³⁵S in the s1/2–d3/2–f7/2 shell model with a Gaussian force, spin 11/2

³⁵S is modelled as two protons and five neutrons outside an inert ²⁸Si core, in the finite basis of the orbits 1s1/2, 0d3/2 and 0f7/2 at ε = 0, 1.3 and 3.6 MeV. They interact only through the force v exp(−r₁₂²/(0.8 b)²), for oscillator orbitals of length b, with v = −48, −32, −8 and 20 MeV in triplet-even, singlet-even, triplet-odd and singlet-odd states. Bound E, the lowest of the 2,113 levels with spin I = 11/2 and either parity.

Bounds are rounded outwards (lower ones down, upper ones up). Gaps come from the printed numbers, and each set of other percentages is rounded to sum to 100%, counting any unlisted rest.

Some diagonal elements of the interaction V, in MeV:
d3/2–d3/2, J = 0…3: −1.42, −1.11, −0.43, −1.82
d3/2–f7/2, J = 2…5: −2.54, −1.18, −0.65, −1.74 (T = 0) and −0.28, −0.36, −0.11, −1.02 (T = 1)
f7/2–f7/2, J = 0…7: −1.67, −0.86, −0.66, −0.66, −0.35, −0.75, −0.25, −1.86
Between J = 0 pairs in s1/2, d3/2, f7/2, V ≈ [−1.65, −0.49, −0.64; −0.49, −1.42, −1.08; −0.64, −1.08, −1.67].

Average over all determinants of protons (s1/2)², neutrons (s1/2)² (d3/2)³. Pair counts times means of the unrounded V, isospin 0 then 1, are 3·(−2.4696) + 3·(−1.6464) for s1/2–s1/2, 3·(−1.4544) + 9·(−0.4764) for s1/2–d3/2 and 3·(−0.5929) for d3/2–d3/2. With Σε = 3.9, this centroid, taken without regard to spin, is −18.88.

H is the sum over 21 pairs of V + (ε₁ + ε₂)/6, whose lowest eigenvalues, with their (J, T), are at least −3.065 (1⁺, 0), −2.541 (0⁺, 1), −2.278 (1⁺, 0) and −1.722 (2⁻, 0). So E ≥ 21·(−3.065) ≥ −64.37. By Sasaki's bound one pair state holds at most (7 − 1)/2 = 3 pairs, so filling the multiplets gives E ≥ 9·(−3.065) + 9·(−2.541) + 3·(−2.278) ≥ −57.29.

Minimizing ⟨H⟩ over two-body density matrices that obey necessary conditions gives a lower bound. Coupled to good angular momentum, the matrix has 47 entries, with ⟨I²⟩ = 143/4 (which fixes the spin only on average) and ⟨T²⟩ ≥ 15/4. D, Q and G require ⟨O†O⟩ ≥ 0 for O = aa, a†a† and a†a, and T1 and T2 require ⟨O†O + OO†⟩ ≥ 0 for a†a†a† and a†a†a, in blocks labelled by the rank, parity and isospin of O. Where a row's optimum clearly violates a block not yet imposed, one is named. The last row gives up isospin averaging, to fix exactly Z = 2 valence protons.
conditions | blocks, largest size | E ≥ | gap | violated eigenvalue | time
D | 18, 4 | −45.47 | 840% | G(1⁺, 0): −3.9 | 30 ms
DQ | 36, 4 | −44.23 | 804% | G(1⁺, 0): −2.7 | 30 ms
DG | 42, 5 | −20.38 | 111% | T2(3/2⁺, 1/2): −0.17 | 50 ms
DQG | 60, 5 | −20.38 | 111% | T2(3/2⁺, 1/2): −0.17 | 50 ms
+T1 | 93, 13 | −20.12 | 103% | T2(3/2⁺, 1/2): −0.10 | 0.1 s
+T2 | 132, 38 | −18.84 | 66% | – | 0.5 s
+sharp Z | 144, 76 | −17.88 | 38% | – | 6 s
From above, diagonalization in the better parity sector (3,837 states, 0.1 s) gives −16.57. So −17.88 ≤ E ≤ −16.57 MeV, with the lower bound from the +sharp Z row, whose own certificate isn't printed. Gaps to that upper bound are shares of 3.44 MeV, the depth of V's lowest eigenvalue.

In the trial state, the DQG certificate's squares make up its gap of 3.81 MeV (G 68%, D 32%). Of its 24 G blocks, these matter most. Listed, from unrounded values, are the lowest eigenvalue at the DQ optimum, the MeV lost if the block is dropped, its squares' value in the trial state, and the main transitions in its leading square.
block | eigenvalue | loss | value | transitions
(1⁺, 0) | −2.68 | 2.7 | 0.53 | 40% d3/2→s1/2, 28% f7/2→f7/2, 22% d3/2→d3/2
(2⁻, 0) | −0.41 | 0.62 | 0.07 | 97% f7/2→d3/2
(3⁻, 0) | −0.62 | 0.52 | 0.23 | 57% f7/2→s1/2, 35% f7/2→d3/2, 4% d3/2→f7/2
(1⁺, 1) | −0.72 | 0.43 | 0.56 | 45% f7/2→f7/2, 38% s1/2→s1/2, 10% d3/2→d3/2
(2⁺, 0) | −1.83 | 0.38 | 0.26 | 84% d3/2→s1/2, 15% s1/2→d3/2
(3⁺, 0) | −1.17 | 0.23 | 0.63 | 99% f7/2→f7/2
(0⁺, 1) | −0.35 | 0.11 | 0.32 | 73% f7/2→f7/2, 23% s1/2→s1/2

The orbits' occupations (uncertified), and the number of pairs in the fullest J = 0 isotriplet:
optimum | s1/2 | d3/2 | f7/2 | pairs
DQ | 2.89 | 1.89 | 2.22 | 14.99
DQG | 2.92 | 3.23 | 0.85 | 2.42
+T1 | 3.15 | 2.79 | 1.06 | 2.52
+T2 | 3.45 | 2.61 | 0.94 | 2.56
diagonalization | 3.85 | 2.10 | 1.05 | 2.82

With ⟨H⟩ ≤ −16.56 (just above the upper bound) added, the last rung proves that the lowest state has, on average, 2.52 to 4.00 nucleons in s1/2, 1.50 to 3.56 in d3/2 and 0.49 to 1.83 in f7/2.